A triangle in the magnetic field B = 1.5

The vertices are (0, 0), (5, 2) and (0, 5). Bound the lowest eigenvalue λ₁ of the continuum (−i∇ − A)², with curl A = B and hard walls.

Bounds, including that on |A|, are rounded outwards (lower ones down, upper ones up). Percentages come from the printed bounds.

The flux is 1.5×12.5/2π = 2.98 quanta. Take A = B(−0.6y + 1.5, 0.4x − 0.5).

corner | A/B | squared
(0, 0) | (1.5, −0.5) | 2.5
(5, 2) | (0.3, 1.5) | 2.34
(0, 5) | (−1.5, −0.5) | 2.5

So |A| ≤ 1.59B, and by the triangle inequality no √λₙ moves faster than 1.59 per unit of B. If the bound so carried for level n exceeds Ritz value n − 1, Lehmann–Goerisch restores tight lower bounds below n. Each step thus spends at least one level. At B = 0, where Lehmann–Goerisch starts the chain from Liu's bound on a higher level, 1.8386 ≤ λ₁ ≤ 1.8387. Each row carries one bound to the next field, checks it against the Ritz value below it, and encloses λ₁ there.

at the old B | new B | carried bound | Ritz | λ₁
λ₂₅ ≥ 31.51 | 0.01 | (√31.51 − 0.0159)² ≥ 31.33 | λ₂₄ ≤ 30.51 | 1.838 to 1.839
λ₂₄ ≥ 30.00 | 0.03 | (√30.00 − 0.0318)² ≥ 29.65 | λ₂₃ ≤ 28.93 | 1.838 to 1.839
λ₂₃ ≥ 28.63 | 0.09 | (√28.63 − 0.0954)² ≥ 27.61 | λ₂₂ ≤ 27.19 | 1.840 to 1.841
λ₂₀ ≥ 26.26 | 0.14 | (√26.26 − 0.0795)² ≥ 25.45 | λ₁₉ ≤ 24.89 | 1.842 to 1.843
λ₁₉ ≥ 24.70 | 0.17 | (√24.70 − 0.0477)² ≥ 24.22 | λ₁₈ ≤ 23.82 | 1.843 to 1.844
λ₁₈ ≥ 23.63 | 0.23 | (√23.63 − 0.0954)² ≥ 22.71 | λ₁₇ ≤ 22.43 | 1.847 to 1.848
λ₁₇ ≥ 22.24 | 0.31 | (√22.24 − 0.1272)² ≥ 21.05 | λ₁₆ ≤ 20.95 | 1.855 to 1.856
λ₁₆ ≥ 20.75 | 0.36 | (√20.75 − 0.0795)² ≥ 20.03 | λ₁₅ ≤ 19.92 | 1.860 to 1.861
λ₁₅ ≥ 19.71 | 0.42 | (√19.71 − 0.0954)² ≥ 18.87 | λ₁₄ ≤ 18.70 | 1.868 to 1.869
λ₁₄ ≥ 18.52 | 0.47 | (√18.52 − 0.0795)² ≥ 17.84 | λ₁₃ ≤ 17.72 | 1.876 to 1.877
λ₁₃ ≥ 17.58 | 0.53 | (√17.58 − 0.0954)² ≥ 16.78 | λ₁₂ ≤ 16.70 | 1.886 to 1.887
λ₁₂ ≥ 16.56 | 0.59 | (√16.56 − 0.0954)² ≥ 15.79 | λ₁₁ ≤ 15.64 | 1.897 to 1.898
λ₁₁ ≥ 15.61 | 0.72 | (√15.61 − 0.2067)² ≥ 14.01 | λ₁₀ ≤ 13.96 | 1.926 to 1.927
λ₁₀ ≥ 13.90 | 0.85 | (√13.90 − 0.2067)² ≥ 12.40 | λ₉ ≤ 12.31 | 1.961 to 1.962
λ₉ ≥ 12.27 | 0.91 | (√12.27 − 0.0954)² ≥ 11.61 | λ₈ ≤ 11.57 | 1.978 to 1.979
λ₈ ≥ 11.52 | 0.95 | (√11.52 − 0.0636)² ≥ 11.09 | λ₇ ≤ 11.02 | 1.991 to 1.992
λ₇ ≥ 10.99 | 1.14 | (√10.99 − 0.3021)² ≥ 9.078 | λ₆ ≤ 8.991 | 2.057 to 2.058
λ₆ ≥ 8.986 | 1.31 | (√8.986 − 0.2703)² ≥ 7.438 | λ₅ ≤ 7.391 | 2.125 to 2.126
λ₅ ≥ 7.388 | 1.36 | (√7.388 − 0.0795)² ≥ 6.962 | λ₄ ≤ 6.909 | 2.147 to 2.148
λ₄ ≥ 6.903 | 1.5 | (√6.903 − 0.2226)² ≥ 5.782 | λ₃ ≤ 5.035 | 2.21200 to 2.21201

After 20 steps with 651 quintic functions (5.7 s), 2.21200 ≤ λ₁ ≤ 2.21201, a width of 0.0027% of the magnetic shift, which is about 2.21201 − 1.8386 = 0.37341. Also 3.586 ≤ λ₂ ≤ 3.587 and 5.034 ≤ λ₃ ≤ 5.035. The Landau bound λ₁ ≥ B reaches 68% of λ₁, and the diamagnetic bound, which is the field-free 1.8386, reaches 83%. Uncertified, the field-free state has the position covariance C ≈ [0.406, −0.022; −0.022, 0.353], so its shift B² det C/tr C ≈ 0.423 in the best linear gauge is 1.13 times the true one.